The monomer–dimer gas on a three-dimensional net with coordination 5 and 9

The infinite net has sites A and B in each cell (r₁,r₂,r₃). The bonds are A–A(1,0,0), A–A(0,0,1), A–B, A–B(1,0,0), A–B(0,−1,0), A–B(0,0,−1), A–B(1,−1,−1) and their translates, where a bare letter means cell 0. Dimers cover bonds, no two sharing a site, with activity z = 1. Bound the pressure p = lim (ln Z)/N per site.

Bounds are rounded outwards (lower ones down, upper ones up), and the gaps between them come from the printed numbers.

By Heilmann–Lieb the matching polynomial's roots are real, with squares x ≤ 4(9 − 1) = 32. So p is the mean of g(x) = ½ ln(1 + x), whose derivatives alternate in sign. By Godsil, ⟨xᵏ⟩ counts closed walks of length 2k on the tree of self-avoiding paths.

From A, the paths of 1, 2, … steps number 9, 52, 328, 1996, and the closed walks of 2, 4, … steps 9, 9² + 4×8 + 5×4 = 133, 9³ + 2×9×52 + 4×8² + 5×4² + 328 = 2329, then 44497 and 896613.
From B, the paths of 1, 2, … steps number 5, 40, 236, 1464, and the closed walks of 2, 4, … steps 5, 5² + 5×8 = 65, 5³ + 2×5×40 + 5×8² + 236 = 1081, then 20125 and 399581.
With two rings of 3 bonds per cell, the mean first departs from that on the tree of all non-reversing paths at k = 3: 1711 − 6×2/2 = 1705.

For k = 0, 1, …, the moments mₖ = ⟨xᵏ⟩ begin 1, 7, 99, 1705, 32311, 648097, 13498605, 288794499. The means of (32 − x)xᵏ begin 25, 125, 1463, 22249, 385855, 7240499.

A Gauss, Radau or Lobatto rule replaces the spectrum by a few weighted nodes with the same moments up to order K, fixing none, one or both ends of x's range as nodes. The others are the roots of a polynomial that is orthogonal under the weight which vanishes at those ends. The rule integrates a Hermite interpolant of g, whose remainder has one sign, so rules with a node at 0 give lower bounds and the others upper bounds.
K = 1: Lobatto gives (25/32) g(0) + (7/32) g(32), so p ≥ 0.382.
   Gauss gives g(7), so p ≤ 1.040.
K = 2: Radau gives (50/99) g(0) + (49/99) g(99/7), so p ≥ 0.672.
   Radau gives (25/27) g(5) + (2/27) g(32) ≈ 0.830 + 0.130, so p ≤ 0.960.
K = 3: Lobatto gives 0.4475 g(0) + 0.5262 g(1463/125) + 0.02629 g(32) ≈ 0 + 0.6688 + 0.0460, so p ≥ 0.714.
   Gauss, from the roots of 25x² − 506x + 1067, gives 0.70184 g(2.3912) + 0.2982 g(17.85) ≈ 0.429 + 0.438, so p ≤ 0.867.
K = 4: Radau, from the roots of 1067x² − 28691x + 145882, gives 0.3474 g(0) + 0.4600 g(6.809) + 0.1926 g(20.08) ≈ 0 + 0.4727 + 0.2936, so p ≥ 0.766.
   Radau, from the roots of 10475x² − 186675x + 320378, gives 0.64824 g(1.9239) + 0.34177 g(15.897) + 0.009989 g(32) ≈ 0.3478 + 0.4831 + 0.0175, so p ≤ 0.849.
K = 5: Lobatto, from the roots of 160189x² − 3920397x + 17371966, gives 0.3213 g(0) + 0.4447 g(5.811) + 0.2303 g(18.66) + 0.003690 g(32) ≈ 0 + 0.427 + 0.343 + 0.006, so p ≥ 0.776.
   Gauss, from the roots of 25339x³ − 836147x² + 6597466x − 6606704, gives 0.5304 g(1.168) + 0.33448 g(10.428) + 0.13514 g(21.402) ≈ 0.2052 + 0.4074 + 0.2101, so p ≤ 0.823.

Gaps are relative to the last row's midpoint, p ≈ 0.802.
K | p ≥ | p ≤ | gap/p
6 | 0.790 | 0.818 | 3.5%
7 | 0.793 | 0.810 | 2.1%
8 | 0.7975 | 0.8074 | 1.2%
9 | 0.7985 | 0.8045 | 0.75%
These rules and 9 exact moments took 1 s. The Mayer series begins 7/2 − 99/4 + 1705/6 − 32311/8 ≈ −3776, with growing terms. Over a range of z, K = 8 gives:
z | p ≥ | p ≤
1/4 | 0.40557 | 0.40586
1/2 | 0.5855 | 0.5877
1 | 0.7975 | 0.8074
2 | 1.033 | 1.063
4 | 1.284 | 1.349
10 | 1.629 | 1.763

The covered share of the sites is ρ = ⟨zx/(1 + zx)⟩. Its derivatives in x alternate too, and the rules without the top node are Padé approximants. These are the first few.
ρ ≤ 7z/(1 + 7z) = 0.8750
ρ ≥ 49z/(7 + 99z) ≥ 0.4622
ρ ≤ (175z + 1067z²)/(25 + 506z + 1067z²) ≤ 0.7773
ρ ≥ (7469z + 95204z²)/(1067 + 28691z + 145882z²) ≥ 0.5845
ρ ≤ (177373z + 3344468z² + 6606704z³)/(25339 + 836147z + 6597466z² + 6606704z³) ≤ 0.7201
K = 9 gives 0.653 ≤ ρ ≤ 0.678. The Bethe approximation, which ignores rings, gives p ≈ 0.8026, and that is not excluded by the bounds.